Ground-state bootstrap of a Kerr oscillator with one- and two-photon driving

A bosonic mode a has, with no cut-off on the number of quanta,
  H = a†²a² + a†a + 2(a† + a) − (a†² + a²) − 0.25(a†³a + a†a³).
Bound its lowest eigenvalue E₀ on both sides.

Bounds, including derived ones, are rounded outwards (lower ones down, upper ones up). Widths and growth factors come from the printed numbers, and keep two significant digits.

Means are taken in a ground state, averaged over complex conjugation, so they are real. The equation of motion is
  [a, H] = −0.75a†²a + 2a†a² − 0.25a³ − 2a† + a + 2
For y(m, n) = ⟨a†ᵐaⁿ⟩, stationarity is the recursion
  −0.25(m − 3n) y(m + 2, n) + 2(m − n) y(m + 1, n + 1) − 0.25(3m − n) y(m, n + 2) + 0.25n(3n + 5) y(m + 1, n − 1) + (m − n)(m + n) y(m, n) − 0.25m(3m + 5) y(m − 1, n + 1) − 2n y(m, n − 1) + 2m y(m − 1, n) + 0.25n(n − 1)(n + 2) y(m, n − 2) − 0.25m(m − 1)(m + 2) y(m − 2, n) = 0
Some of its first cases, as ⟨[O, H]⟩ = 0, are
  O = a: −0.25⟨a³⟩ + 1.25⟨a†a²⟩ − ⟨a⟩ + 2 = 0
  O = a²: −0.5⟨a⁴⟩ + 4⟨a†a³⟩ − 1.5⟨a†²a²⟩ + 4⟨a²⟩ − 5.5⟨a†a⟩ + 4⟨a⟩ − 2 = 0
  O = a†a²: 0.25⟨a†a⁴⟩ + 0.75⟨a†²a³⟩ + 2⟨a³⟩ − 2.5⟨a†a²⟩ − 2⟨a²⟩ + 4⟨a†a⟩ − 2⟨a⟩ = 0
  O = a³: −0.75⟨a⁵⟩ + 6⟨a†a⁴⟩ − 2.25⟨a†²a³⟩ + 9⟨a³⟩ − 10.5⟨a†a²⟩ + 6⟨a²⟩ − 7.5⟨a⟩ = 0
No operator lowers the ground energy, so ⟨O†[H, O]⟩ ≥ 0:
  O = a: ⟨a†a³⟩ − 2⟨a†²a²⟩ + 2⟨a²⟩ − ⟨a†a⟩ − 2⟨a⟩ ≥ 0
  O = a†: −⟨a†a³⟩ + 2⟨a†²a²⟩ − 3.5⟨a²⟩ + 5⟨a†a⟩ + 2⟨a⟩ + 1 ≥ 0
  O = a†a: ⟨a†a³⟩ + 4⟨a²⟩ − 2⟨a⟩ ≥ 0
  O = a²: 2⟨a†²a⁴⟩ − 4⟨a†³a³⟩ + 5.5⟨a†a³⟩ − 4⟨a†²a²⟩ − 4⟨a†a²⟩ + 2⟨a²⟩ ≥ 0
  O = a†²: −2⟨a†²a⁴⟩ + 4⟨a†³a³⟩ − 15.5⟨a†a³⟩ + 28⟨a†²a²⟩ + 4⟨a†a²⟩ − 22⟨a²⟩ + 40⟨a†a⟩ + 8⟨a⟩ + 8 ≥ 0

For a short certificate, H equals −5.771 + v†Gv, where the positive pivots of G's Gaussian elimination show that it is a sum of squares:
  v = (a², a†a, a†², a, a†, 1), G = [0.4387, −0.1555, 0, 0.7214, −0.183, 0.152; −0.1555, 0.5429, −0.0945, −1.19336, 0.5695, −1.617; 0, −0.0945, 0.0184, 0.183, −0.09754, 0.305; 0.7214, −1.19336, 0.183, 3.0183, −1.268, 3.301; −0.183, 0.5695, −0.09754, −1.268, 0.5992, −1.67542; 0.152, −1.617, 0.305, 3.301, −1.67542, 5.135], pivots ≈ 0.44, 0.49, 9.2×10⁻⁵, 0.010, 2.4×10⁻⁴, 3.8×10⁻⁴
So E₀ ≥ −5.771.

By themselves, squares O†O with O above degree 2 add nothing, since their leading terms can't cancel. They count in the rows that impose both ⟨O†O⟩ ≥ 0 and ⟨O†[H, O]⟩ ≥ 0. The table has the least and greatest ⟨H⟩ that the constraints allow, for all O up to a degree, from exactly checked semidefinite duals. The width between them is relative to 0.0483, the best upper bound's gain over the best coherent state, whose energy is about −5.7214.

constraints | free moments | lower | upper | width | seconds
squares only | 8 | −5.77022 | none | — | 0.01
both, degree 2 | 9 | −5.77022 | −5.5156 | 5.3 | 0.02
both, degree 3 | 12 | −5.76974161 | −5.7697400 | 3.3×10⁻⁵ | 0.07
both, degree 4 | 15 | −5.7697414535 | −5.7697414534 | 2.1×10⁻⁹ | 0.09

A trial state with 70 oscillator states gives E₀ ≤ −5.7697414534. With constraints left out at degree 3, each bound's distance from the opposite end of the best interval, [−5.7697414535, −5.7697414534], grows by the factor in brackets:

restriction | lower | upper
O above degree 2 only annihilates | −5.77007 (×2100) | −5.7668 (×2000)
O above degree 2 has at most one creation operator | −5.769787 (×290) | −5.7676 (×1500)
⟨O†[H, O]⟩ ≥ 0 only to degree 2, stationarity kept | −5.76974171 (×1.6) | −5.76907 (×460)
⟨O†O⟩ only to degree 2 | −5.77020 (×2900) | −5.7669 (×2000)

With ⟨H⟩ at most the trial state's energy, the constraints bound other means, beside uncertified values.

mean of | certified at degree 3 | an optimum with squares only
a†a | [2.30915, 2.30917] | 2.31
a†²a² | [5.51071, 5.51072] | 5.51
a† + a | [−3.03455, −3.03453] | −3.03
a†² + a² | [4.66866, 4.66867] | 4.67

The best coherent state, rounded to a = −1.5, gives E₀ ≤ −5.7187. The ratio ⟨a†²a²⟩/⟨a†a⟩² is in [1.0334, 1.0335], so the quanta are bunched. The variance of i(a† − a) is in [0.9496, 0.9497], below the vacuum's 1.